One electron in SO₄⁴⁷⁺, with neighbouring nuclei 1.2 bohr apart

Nuclei of charges 16, 8, 8, 8 and 8 are fixed at the apex and then round the base of a square pyramid with all edges 1.2 bohr. In atomic units and in the continuum, an electron has h = −∇²/2 − Σ Zₖ/rₖ. Bound its lowest level E.

Final and intermediate bounds are rounded outwards (lower ones down, upper ones up), with their coefficients rounded in the safe direction and distances between nuclei down. Gaps come from the printed bounds.

1. The united atom. With kinetic shares 1/3, 1/6, 1/6, 1/6, 1/6, h is an average of atoms of charge 48, so E ≥ −48²/2 = −1152.

2. A ball around each nucleus. For any vector field F, −∇² ≥ div F − F². Take F outward, of size Z(1 − x²) with x = r/a, in disjoint balls of radius a, and zero outside. In a ball that leaves the potential −W, with W ≤ Z²(1 − x²)²/2 + 2Zx/a + Σ Zₖ/(dₖ − ax), summed over the other nuclei at distances dₖ. That sum is convex, so it lies below its chord. The resulting quartic is convex for x ≥ 0.6, and below that x² − x⁴/2 ≥ 0.82x². Outside the balls the attraction is harmonic, so it peaks on a surface, where it's below W. Hence E ≥ −max W.
Nucleus 1, a = 0.6: the chord runs from 32/1.2 ≤ 26.67 to 32/0.6 ≤ 53.34, so
W ≤ 154.67 + 80.01x − 256x² + 128x⁴ ≤ max(154.67 + 80.01²/(4·209.92), 106.68) ≤ 162.3.
Nuclei 2, 3, 4 and 5, a = 0.6: the chord runs from 32/1.2 + 8/1.697 ≤ 31.39 to 32/0.6 + 8/1.097 ≤ 60.63, so
W ≤ 63.39 + 55.91x − 64x² + 32x⁴ ≤ max(63.39 + 55.91²/(4·52.48), 87.3) = 87.3.
So E ≥ −162.3.

3. A trial state. Put e^(−s) at nucleus 1, with s = 16r. Its kinetic energy is (1/2)·16², and its potential is 16·v(s), with v = 1/s − (1/s + 1)e^(−2s).
Charge 16 at the centre: v = 1.
Charge 32 at distance 1.2: s = 19.2 and v ≥ 0.052083.
So E ≤ (1/2)·16² − 16·(16 + 32·0.052083) ≤ −154.6.

Result: −162.3 ≤ E ≤ −154.6. Relative to the trial state's total binding, 154.6, the gaps are 645% (united atom) and 5.0% (balls). The nuclei repel by 768/1.2 + 128/(1.2√2) ≥ 715.4, so the total is at least 553.1, above the −128 of separated nuclei.

Second case. Nuclei of charges 16, 8, 8, 8 and 8 are fixed at the apex and then round the base of a square pyramid with all edges 2 bohr.

1. The united atom. As in the last case.

2. A ball around each nucleus.
Nucleus 1, a = 1: the chord runs from 32/2 = 16 to 32 = 32, so
W ≤ 144 + 48x − 256x² + 128x⁴ ≤ max(144 + 48²/(4·209.92), 64) ≤ 146.8.
Nuclei 2, 3, 4 and 5, a = 1: the chord runs from 32/2 + 8/2.828 ≤ 18.83 to 32 + 8/1.828 ≤ 36.38, so
W ≤ 50.83 + 33.55x − 64x² + 32x⁴ ≤ max(50.83 + 33.55²/(4·52.48), 52.38) ≤ 56.2.
So E ≥ −146.8.

3. A trial state. Put e^(−s) at nucleus 1, with s = 16r. Its kinetic energy is (1/2)·16², and its potential is 16·v(s), with v = 1/s − (1/s + 1)e^(−2s).
Charge 16 at the centre: v = 1.
Charge 32 at distance 2: s = 32 and v ≥ 0.031249.
So E ≤ (1/2)·16² − 16·(16 + 32·0.031249) ≤ −143.9.

Result: −146.8 ≤ E ≤ −143.9. Relative to the trial state's total binding, 143.9, the gaps are 701% (united atom) and 2.0% (balls). A Gaussian basis gives −144.0 (uncertified), 2.8 above the lower bound and 0.1 below the upper. The nuclei repel by 768/2 + 128/(2√2) ≥ 429.2, so the total is at least 282.4, above the −128 of separated nuclei.

Third case. Nuclei of charges 16, 8, 8, 8 and 8 are fixed at the apex and then round the base of a square pyramid with all edges 3 bohr.

1. The united atom. As in the last case.

2. A ball around each nucleus.
Nucleus 1, a = 1.5: the chord runs from 32/3 ≤ 10.67 to 32/1.5 ≤ 21.34, so
W ≤ 138.67 + 32.01x − 256x² + 128x⁴ ≤ max(138.67 + 32.01²/(4·209.92), 42.68) ≤ 139.9.
Nuclei 2, 3, 4 and 5, a = 1.5: the chord runs from 32/3 + 8/4.242 ≤ 12.56 to 32/1.5 + 8/2.742 ≤ 24.26, so
W ≤ 44.56 + 22.37x − 64x² + 32x⁴ ≤ max(44.56 + 22.37²/(4·52.48), 34.93) ≤ 47.0.
So E ≥ −139.9.

3. A trial state. Put e^(−s) at nucleus 1, with s = 16r. Its kinetic energy is (1/2)·16², and its potential is 16·v(s), with v = 1/s − (1/s + 1)e^(−2s).
Charge 16 at the centre: v = 1.
Charge 32 at distance 3: s = 48 and v ≥ 0.020833.
So E ≤ (1/2)·16² − 16·(16 + 32·0.020833) ≤ −138.6.

Result: −139.9 ≤ E ≤ −138.6. Relative to the trial state's total binding, 138.6, the gaps are 731% (united atom) and 0.94% (balls). A Gaussian basis gives −138.7 (uncertified). The nuclei repel by 768/3 + 128/(3√2) ≥ 286.1, so the total is at least 146.2, above the −128 of separated nuclei.